A bulk donor with spin–orbit coupling along one axis, in a Zeeman field

In effective atomic units, H = ½p² + 1.5σ_yp_z − 0.2σ_z − 1/r, with Pauli matrices σ. Enclose E, the lowest level with L_z = m = 1 and odd parity under z → −z combined with σ_z, in the 3D continuum.

Bounds, including intermediate ones, are rounded outwards (lower ones down, upper ones up). Gaps and percentages come from the printed numbers.

Without the attraction, H₀ has the lowest band ½p² − √((1.5p_z)² + 0.2²). At its minimum the spin makes an angle with the field whose cosine is 4/45, and the energy is E₀ = −1.5²/2 − 0.2²/4.5 ≈ −1.13389.

Absorbing the coupling into a matrix gauge field costs at most 2.25/2, so the diamagnetic inequality at m = 1 gives E ≥ −0.125 − 1.125 − 0.2 = −1.45. Giving 0.125p² to the attraction puts its lowest level in this sector, n = 2, at −0.125/0.25. Then the band of H₀ − 0.125p² starts at −1.5²/1.5 − 0.75·0.2²/4.5 = −113/75. Together, E ≥ −2.0067. From above, the trial function r e^(−λr) with nℓ, spin = 2p, ↓ has ⟨H⟩ = 0.5λ² − 0.5λ + 0.2, and λ = 0.5 gives E ≤ 0.075.

To prove E ≥ ε, show that H − ε has no negative eigenvalue. For a share t of the kinetic energy, write H − ε = [t(p² + λ²)/2 − 1/r] + W. The bracket is diagonal in the Sturmians, which are Coulomb functions with the common exponent λ and ⟨1/r⟩ = 1. Its entries are tλn − 1, with n = radial nodes + ℓ + 1, so only the first few are negative. If W ≥ 0, then W ≥ WP(PWP)⁻¹PW for any projector P (Aronszajn), and with P on a few Sturmians that leaves a finite matrix. For one function φ, with w = ⟨s, Wφ⟩ on each Sturmian s, the determinant changes sign, so that one negative eigenvalue is lifted, if ⟨φ, Wφ⟩ + Σw²/(tλn − 1) < 0. Sturmians left out of a table have w = 0.

Take t = 0.2, λ = 1.8 and ε = −1.74. Then the band of H₀ − 0.1p² starts at −1.5²/1.6 − 0.8·0.2²/4.5 ≥ −1.41337. That is at least ε + tλ²/2 = −1.416, so W ≥ 0. For the single Sturmian φ with nℓ, spin = 2p, ↓,
  Wφ = [2.88/r + 0.12 + 1.5σ_yp_z − 0.2σ_z]φ.
The table has each operator's element between s and φ at λ = 1. By scaling, w is their sum with the weights 0.12/1.8 ≈ 0.066667, 1.5 and −0.2/1.8 ≈ −0.11111, plus 2.88 for s = φ.
s (nℓ, spin) | overlap | σ_yp_z | σ_z | w | tλn − 1 | w²/(tλn − 1)
2p, ↓ | 2 | 0 | −2 | 3.236 | −0.28 | −37.40
3p, ↓ | −1 | 0 | 1 | −0.1778 | 0.08 | 0.3952
3d, ↑ | 0 | 1 | 0 | 1.500 | 0.08 | 28.13
The last column and ⟨φ, Wφ⟩ = 3.236 add up to −5.6 < 0. That lifts the bracket's only negative entry, so E ≥ −1.74.

Now P takes all Sturmians with n ≤ N. The upper bound is Rayleigh–Ritz's in the same shells, with its own λ, and both are checked in interval arithmetic.
N | functions | λ | t | lower | upper | gap/binding | seconds, given λ
2 | 1 | 1.9 | 0.19 | −1.74 | 0.1 | 15 | 0.009
3 | 3 | 1.8 | 0.16 | −1.61 | −0.54 | 8.6 | 0.01
4 | 6 | 1.7 | 0.14 | −1.52 | −0.82 | 5.6 | 0.009
6 | 15 | 1.7 | 0.1 | −1.42 | −1.08 | 2.7 | 0.009
8 | 28 | 1.7 | 0.08 | −1.355 | −1.183 | 1.4 | 0.01
11 | 55 | 1.7 | 0.063 | −1.305 | −1.236 | 0.55 | 0.01
15 | 105 | 1.5 | 0.059 | −1.271 | −1.2542 | 0.13 | 0.02
21 | 210 | 1.5 | 0.054 | −1.25965 | −1.25854 | 0.0089 | 0.05
29 | 406 | 1.5 | 0.054 | −1.258911 | −1.2588934 | 1.4e-4 | 0.2
36 | 630 | 1.5 | 0.054 | −1.25890088 | −1.25890047 | 3.3e-6 | 0.4
With E₀ = −2041/1800, the binding energy obeys 0.12501158 ≤ E₀ − E ≤ 0.12501200, and relative gaps use its lower end. The earlier lower bounds fall short of the best upper one by 153% (diamagnetic inequality), 598% (shared kinetic energy) and 385% (one-function projection).

Perturbation theory from −1/8 adds 0.2 at first order, and −1.125 (ℓ = 2) at second order. Its total, −1.050, is above the best upper bound by 167% of the binding energy.

Keeping only the lowest angular momenta, at N = 21 and the same λ, with t searched afresh:
max ℓ | its weight in ψ at N = 36 (uncertified) | lower | upper
1 | 0.0192 | −1.76 | 0.1
2 | 0.0734 | −1.61 | −0.56
3 | 0.0985 | −1.53 | −0.84
4 | 0.1457 | −1.47 | −1.00
5 | 0.1249 | −1.42 | −1.10

The best Ritz function's moments (uncertified), with the first trial's in brackets, are ⟨1/r⟩ ≈ 0.249 (0.250), ⟨r⟩ ≈ 5.00 (5.00), ⟨σ_yp_z⟩ ≈ −1.49 (0) and ⟨σ_z⟩ ≈ 0.0900 (−1.00).

Other levels, bounded the same way:
sector | level | lower | upper | level − E ≥ | ≤
m = 0, even parity | 1 | −1.65462 | −1.65461 | −0.39572 | −0.39570
m = 0, odd parity | 1 | −1.61661 | −1.61659 | −0.35771 | −0.35768
m = 1, even parity | 1 | −1.25933 | −1.25930 | −0.00043 | −0.00039

The sector's lowest level of H + gσ_z is concave in g, and its slope is the mean ⟨σ_z⟩. So the chords between lower bounds at ±g and E ≤ −1.25890047 enclose that mean.
g | lower at g | lower at −g | mean ≥ | ≤
0.06 | −1.25432001 | −1.26511898 | 0.076 | 0.104
0.006 | −1.25836911 | −1.25944901 | 0.0885 | 0.0915
0.0006 | −1.25884696 | −1.25895495 | 0.0891 | 0.0908